Deep tunnelling of CD₃ in (E)-1-bromopropene

The CD₃ group of (E)-1-bromopropene (SMILES C/C=C/Br) turns about its C–C bond. In cm⁻¹, on 2π-periodic functions,

H = −4.28 d²/dφ² + V, V = 711(1 − cos 3φ)/2 − 5(1 − cos 6φ)/2.

V was fitted to MP2/def2-TZVP energies along a relaxed scan, and F = 4.28 comes from the reduced moment of inertia; the rounded numbers define H.

The ground state, of energy E₀, has period 2π/3. The lowest level whose state gains a phase exp(2πi/3) over that angle lies higher by δ. Bound δ without subtracting two energies. All claims are about this model, not about experiment.

Bounds on E₀, δ and the integrals M and R are rounded outwards (lower ones down, upper ones up), but the tabulated q± and ψ± to the nearest. Ratios, percentages and bounds on δ come from the printed numbers.

Put θ = 3φ, let ψ be the ground state, and write M = ∫ψ² dθ and R = ∫ψ⁻² dθ over one period. Write the other state as fψ, with f(θ + 2π) = exp(2πi/3)f(θ). Then δ = min 38.52∫ψ²|f′|²/∫ψ²|f|². Over any period f changes by √3|f|, so by Cauchy–Schwarz 3|f|² ≤ R∫ψ²|f′|², and δ ≥ 115.56/(MR). Since 4·5 < 711, V rises all the way from θ = 0 to π, and ψ falls. Now try f = 1 + (exp(2πi/3) − 1)t, with t(θ) = R⁻¹∫₀^θ ψ⁻². It has |f|² = 1 − 3t(1 − t), and ψ²t ≤ θ/R up to π, so ∫ψ²|f|² ≥ M − 3π²/R and δ ≤ 115.56/(MR − 3π²).

A rough E₀ is enough. With c = cos θ, exp(2c) has local energy 196.42 − 278.46c + 159.08c² ≥ 74.5, which is Barta's lower bound. The state cos^8(θ/2) has ⟨c⟩ = 8/9 and energy 38.52·8²/60 + 711/18 − 5·17/(9·10) ≈ 41.09 + 39.50 − 0.94. So 74.5 ≤ E₀ ≤ 79.7.

Start at the barrier top with ψ = 1, ψ′ = 0, and follow ψ″ = qψ, q = (V − E₀)/38.52, into the well. By Sturm's comparison a larger q makes ψ larger. On 4 steps of 45°, use q₊ = (max V − 74.5)/38.52 or q₋ = (min V − 79.7)/38.52, with values of ψ± at each step's end:

θ | V | q₋ | q₊ | ψ₋ | ψ₊
180° to 135° | 711.0 to 604.4 | 13.62 | 16.52 | 9.10 | 12.2
135° to 90° | 604.4 to 350.5 | 7.030 | 13.76 | 86.8 | 235
90° to 45° | 350.5 to 101.6 | 0.5691 | 7.165 | 295 | 2290
45° to 0° | 101.6 to 0.0 | −2.069 | 0.7041 | held | 7990

The first entries are cosh(3.691π/4) and cosh(4.065π/4). ψ₋ is held constant from the step on which it would turn down, since the true ψ keeps rising. Integrating exactly, M ≤ 2∫ψ₊² ≤ 4.49×10⁷ and R ≤ 2∫ψ₋⁻² ≤ 0.543, which already proves δ ≥ 4.73×10⁻⁶ cm⁻¹. The table refines the steps, and its starred rows use 79.284 ≤ E₀ ≤ 79.285, from 11 plane waves and a Schur complement.

steps | M | R | δ | upper/lower | time
4 | [199000, 4.49×10⁷] | [0.492, 0.543] | [4.73×10⁻⁶, 0.00119] | 250 | 1 ms
20 | [2420000, 7730000] | [0.4932, 0.4986] | [2.99×10⁻⁵, 9.69×10⁻⁵] | 3.2 | 2 ms
100 | [3690000, 5190000] | [0.4939, 0.4966] | [4.48×10⁻⁵, 6.35×10⁻⁵] | 1.42 | 8 ms
500 | [4010000, 4780000] | [0.4941, 0.4964] | [4.87×10⁻⁵, 5.84×10⁻⁵] | 1.20 | 40 ms
2500 | [4070000, 4710000] | [0.4942, 0.4963] | [4.94×10⁻⁵, 5.75×10⁻⁵] | 1.16 | 200 ms
2500* | [4120000, 4155000] | [0.496108, 0.496133] | [5.605×10⁻⁵, 5.654×10⁻⁵] | 1.0087 | 200 ms
20000* | [4135600, 4140100] | [0.4961187, 0.4961220] | [5.6261×10⁻⁵, 5.6324×10⁻⁵] | 1.0011 | 1.3 s

At 2500 steps the rough E₀ accounts for 94% of ln(upper/lower). In the end E₀ is known to 0.001 cm⁻¹ and δ to 6.3×10⁻⁸, or 0.11% of itself; subtraction would need both levels to 10 digits (uncertified, it gives 5.6291×10⁻⁵). Half a tunnelling period of the CD₃ group in (E)-1-bromopropene is about 3.0×10⁻⁷ s. Mathieu's deep-well formula 231.12·√(2/π)·s^(3/4)·exp(−4√s), with s = 711/38.52 ≈ 18.4579 and the term −5(1 − cos 6φ)/2 ignored, gives 5.65×10⁻⁵, or 1.00 times the lower bound.

Gaps and ratios use the printed bounds unless stated. Intermediate decimals and uncertified values are each rounded from full precision. The final bounds are the row with 20000 steps, and the worked staircase is the first row.